Ground state of a quantum graph with one independent loop and five Dirichlet ends

The wires are CE, EF, EG, CO, DO, HO of length 1; AB, BD, BH, GI, AO, DO of length 2; AC, GH of length 4. On each, the Hamiltonian is −d²/dx². At an end marked O, ψ = 0. At the vertices A to I, ψ is continuous and its outgoing slopes add up to zero. Bound the lowest level λ₁.

Bounds are rounded outwards (lower ones down, upper ones up), and the tabulated energies are rounded up. Gaps come from the printed bounds.

The total length is 26, and cutting EF or GI would isolate a part from O, so rearrangement onto an interval with one free end gives λ₁ ≥ π²/2704 ≥ 0.00365.

The torsion function w solves −w″ = 1. Its vertex values, named after the vertices, obey Σ(own − neighbour's)/ℓ = Σℓ/2, summed over a vertex's wires, of lengths ℓ:

5A − 2B − C = 16
−A + 3B − D − H = 6
−A + 9C − 4E = 12
−B + 4D = 5
−2C + 6E − 2F − 2G = 3
−2E + 2F = 1
−4E + 7G − H − 2I = 14
−2B − G + 7H = 14
−G + I = 2

So (A, B, C, D, E, F, G, H, I) = (1890, 1878, 1822, 772, 2901, 3022, 3496, 1520, 3980)/242.

wire | ℓ | w, with x from the first end | maximum | ∫w | ∫w²
AB | 2 | 945/121 + 118x/121 − x²/2 | 8.285 at x = 118/121 | 16.24 | 131.9
AC | 4 | 945/121 + 467x/242 − x²/2 | 9.672 at x = 467/242 | 36.01 | 325.6
BD | 2 | 939/121 − 311x/242 − x²/2 | 7.760 at B | 11.62 | 71.0
BH | 2 | 939/121 + 63x/242 − x²/2 | 7.794 at x = 63/242 | 14.71 | 108.6
CE | 1 | 911/121 + 600x/121 − x²/2 | 11.99 at E | 9.84 | 98.5
EF | 1 | 2901/242 + x − x²/2 | 12.49 at F | 12.32 | 151.8
EG | 1 | 2901/242 + 358x/121 − x²/2 | 14.45 at G | 13.30 | 177.4
GH | 4 | 1748/121 − 5x/121 − x²/2 | 14.45 at G | 1544/33 | 570.9
GI | 2 | 1748/121 + 2x − x²/2 | 16.446 at I | 31.56 | 498.7
AO | 2 | 945/121 − 703x/242 − x²/2 | 7.810 at A | 8.48 | 46.1
CO | 1 | 911/121 − 1701x/242 − x²/2 | 7.529 at C | 3.85 | 19.5
DO | 1 | 386/121 − 651x/242 − x²/2 | 3.190 at D | 1.68 | 3.7
DO | 2 | 386/121 − 72x/121 − x²/2 | 3.190 at D | 3.86 | 9.2
HO | 1 | 760/121 − 1399x/242 − x²/2 | 6.281 at H | 3.22 | 13.7

For a positive function, the least value of −w″/w is a lower bound (Barta), so λ₁ ≥ 1/max w ≥ 0.06080. As a trial state, w gives λ₁ ≤ ∫w/∫w² ≈ 213.5/2227, at most 0.09587.

Grounding one more vertex (ψ = 0 there) gives a lowest level of at most λ₂. The new torsion function peaks at 15.06 for A, 226/15 for B, 11.07 for C, 16.20 for D, 6.892 for E, 10.39 for F, 7.102 for G, 13.71 for H and 8.223 for I. With E grounded it has A = 19047/3062, B = 10011/1531, C = 6199/3062, D = 8833/3062, F = 1/2, G = 6893/1531, H = 6907/1531, I = 9955/1531 and peaks on AB, so Barta gives λ₂ ≥ 0.145.

With more digits, the energy of w is 213.466/2226.65 ≈ 0.095869, and its variance is 26/2226.65 − 0.095869² ≈ 0.0024859. Temple's bound is 0.095869 − 0.0024859/(0.145 − 0.095869), so λ₁ ≥ 0.04527, no better than Barta's 0.06080. Each further step solves −v″ = w and replaces w by v. The table gives its energy and variance, and Temple's bound both with λ₂ ≥ 0.145 and with λ₂ ≥ 0.212, which an exact count of levels proves.

step | upper | variance | lower, with 0.145 | with 0.212 | smaller gap/upper | time so far
1 | 0.09587 | 0.0024859 | 0.04527 | 0.07446 | 22% | <1 ms
2 | 0.08914 | 0.000161 | 0.08625 | 0.08782 | 1.5% | 2 ms
3 | 0.08812 | 2.62×10⁻⁵ | 0.08765 | 0.08790 | 0.25% | 4 ms
4 | 0.0879403 | 4.43×10⁻⁶ | 0.087862 | 0.087904 | 0.041% | 6 ms